Weighted Anderson clusters for the spin-½ Heisenberg J₁–J₂–J₃ chain

Each site n ∈ ℤ has a spin Sₙ of length ½ (ħ = 1), and

H = Σₙ [Sₙ·Sₙ₊₁ − 2 Sₙ·Sₙ₊₂ + 2 Sₙ·Sₙ₊₃].

Bound the ground-state energy per site, e, by sharing each coupling among its copies in a finite cluster, equally and then optimally.

Gaps and percentage ranges come from the printed, rounded bounds, and the ranges are rounded outwards (lower ends down, upper ends up).

If the translates of K add up to H, then e is at least K's lowest level. All bounds are verified and rounded outwards. On S₁…S₄, equal shares give

K = (1/3) (S₁·S₂ + S₂·S₃ + S₃·S₄) − S₁·S₃ − S₂·S₄ + 2 S₁·S₄.

For total spin 0, with S₁ + S₂ of length 0 or 1, the matrix is [[−1/2, 13√3/12], [13√3/12, 0]]. The sectors of K begin at −(3 + 2√129)/12 ≈ −2.143 for total spin 0 (2 multiplets), −1.651 for 1 (3) and 0.25 for 2 (1). So e ≥ −2.143.

The lowest multiplet has ⟨S₁·S₂⟩ = −0.32, ⟨S₂·S₃⟩ = −0.65 and ⟨S₃·S₄⟩ = −0.32. To first order, moving part of a positive coupling to a copy with a higher mean raises the level. Optimizing and rounding gives

K = 0.75 S₁·S₂ − 0.5 S₂·S₃ + 0.75 S₃·S₄ − S₁·S₃ − S₂·S₄ + 2 S₁·S₄.

For total spin 0, with S₁ + S₂ of length 0 or 1, the matrix is [[−9/8, 7√3/8], [7√3/8, 5/8]]. The sectors of K begin at −2 for total spin 0, −1.901 for 1 and 0.25 for 2. So e ≥ −2.

Matrix-product states of bond dimension χ give e ≤ −1.343 (χ = 2), −1.452 (χ = 4), −1.495 (χ = 8), −1.501 (χ = 16) and −1.504 (χ = 32 to 48). For 10 of the 11 clusters tried, picked by their results, the table has the lower bound with equal shares, that level's total spin, and the bound with optimized shares. A gap is the distance to −1.504 as a fraction of |e| ≈ 1.504.

cluster | states | equal shares | total spin | gap | optimized | gap | time
S₁…S₄ | 16 | −2.143 | 0 | 42% | −2 | 33% | 0.01 s
S₁…S₅ | 32 | −1.909 | ½ | 27% | −1.902 | 26% | 0.02 s
S₁…S₆ | 64 | −1.902 | 0 | 26% | −1.902 | 26% | 0.02 s
S₁…S₇ | 128 | −1.718 | ½ | 14% | −1.646 | 9.4% | 0.1 s
S₁…S₈ | 256 | −1.706 | 0 | 13% | −1.646 | 9.4% | 0.2 s
S₁…S₉ | 512 | −1.638 | ½ | 8.9% | −1.590 | 5.7% | 0.8 s
S₁…S₁₀ | 1024 | −1.648 | 0 | 9.6% | −1.589 | 5.7% | 5 s
S₁…S₁₁ | 2048 | −1.609 | ½ | 7.0% | −1.568 | 4.3% | 5 s
S₁…S₁₂ | 4096 | −1.618 | 0 | 7.6% | −1.564 (unconverged) | 4.0% | 11 s
S₁…S₁₃ | 8192 | −1.590 | ½ | 5.7% | −1.553 (unconverged) | 3.3% | 15 s

So −1.553 ≤ e ≤ −1.504. The lower bound comes from the row S₁…S₁₃, by a separate certificate that is not printed. Optimized, S₁…S₁₀ already beats the −1.590 of 13 spins with equal shares. On S₁…S₁₁ optimizing gains 0.041. With the rest kept equal, reweighting Sₙ·Sₙ₊₁ alone recovers 45% of the unrounded gain; Sₙ·Sₙ₊₂ alone, 49%; Sₙ·Sₙ₊₃ alone, 23% (separate gains need not add up).

On S₁…S₁₁, the rounded shares below, listed from left to right, prove e ≥ −1.573. This cluster's −1.568 in the table above uses the shares before rounding. At the optimum, some state of the lowest level gives all copies of a term one mean. The means are uncertified.

term | copies' means at equal shares | new shares | common mean at the optimum | trial state
Sₙ·Sₙ₊₁ | −0.37, −0.36, −0.32, −0.29, −0.29, −0.29, −0.29, −0.32, −0.36, −0.37 | −0.01, 0.01, 0.12, 0.2, 0.18, 0.18, 0.2, 0.12, 0.01, −0.01 | −0.324 | −0.322
Sₙ·Sₙ₊₂ | 0.24, 0.24, 0.24, 0.22, 0.22, 0.22, 0.24, 0.24, 0.24 | 0.12, −0.16, 0.22, −1.23, 0.11, −1.24, 0.22, −0.16, 0.12 | 0.237 | 0.234
Sₙ·Sₙ₊₃ | −0.46, −0.44, −0.41, −0.33, −0.33, −0.41, −0.44, −0.46 | 0.3, 0.06, 0.34, 0.3, 0.3, 0.34, 0.06, 0.3 | −0.385 | −0.357

The classical energy is −1.25, so fluctuations deepen it by 20.3 to 24.3%. Linear spin-wave theory gives −1.4806, above [−1.553, −1.504].

With coupling J on Sₙ·Sₙ₊₃, the cluster S₁…S₄ has these rounded best shares. The upper bounds use χ ≤ 16.

J | equal-share bound | shares of Sₙ·Sₙ₊₁ | Sₙ·Sₙ₊₂ | e ≥ | e ≤
0.5 | −1.252 | 0.375, 0.25, 0.375 | −1, −1 | −1.25 | −1.009
1 | −1.528 | 0.5, 0, 0.5 | −1, −1 | −1.5 | −1.162
3 | −2.810 | 0.75, −0.5, 0.75 | −1, −1 | −2.582 | −1.868
4 | −3.504 | 0.65, −0.3, 0.65 | −1, −1 | −3.229 | −2.252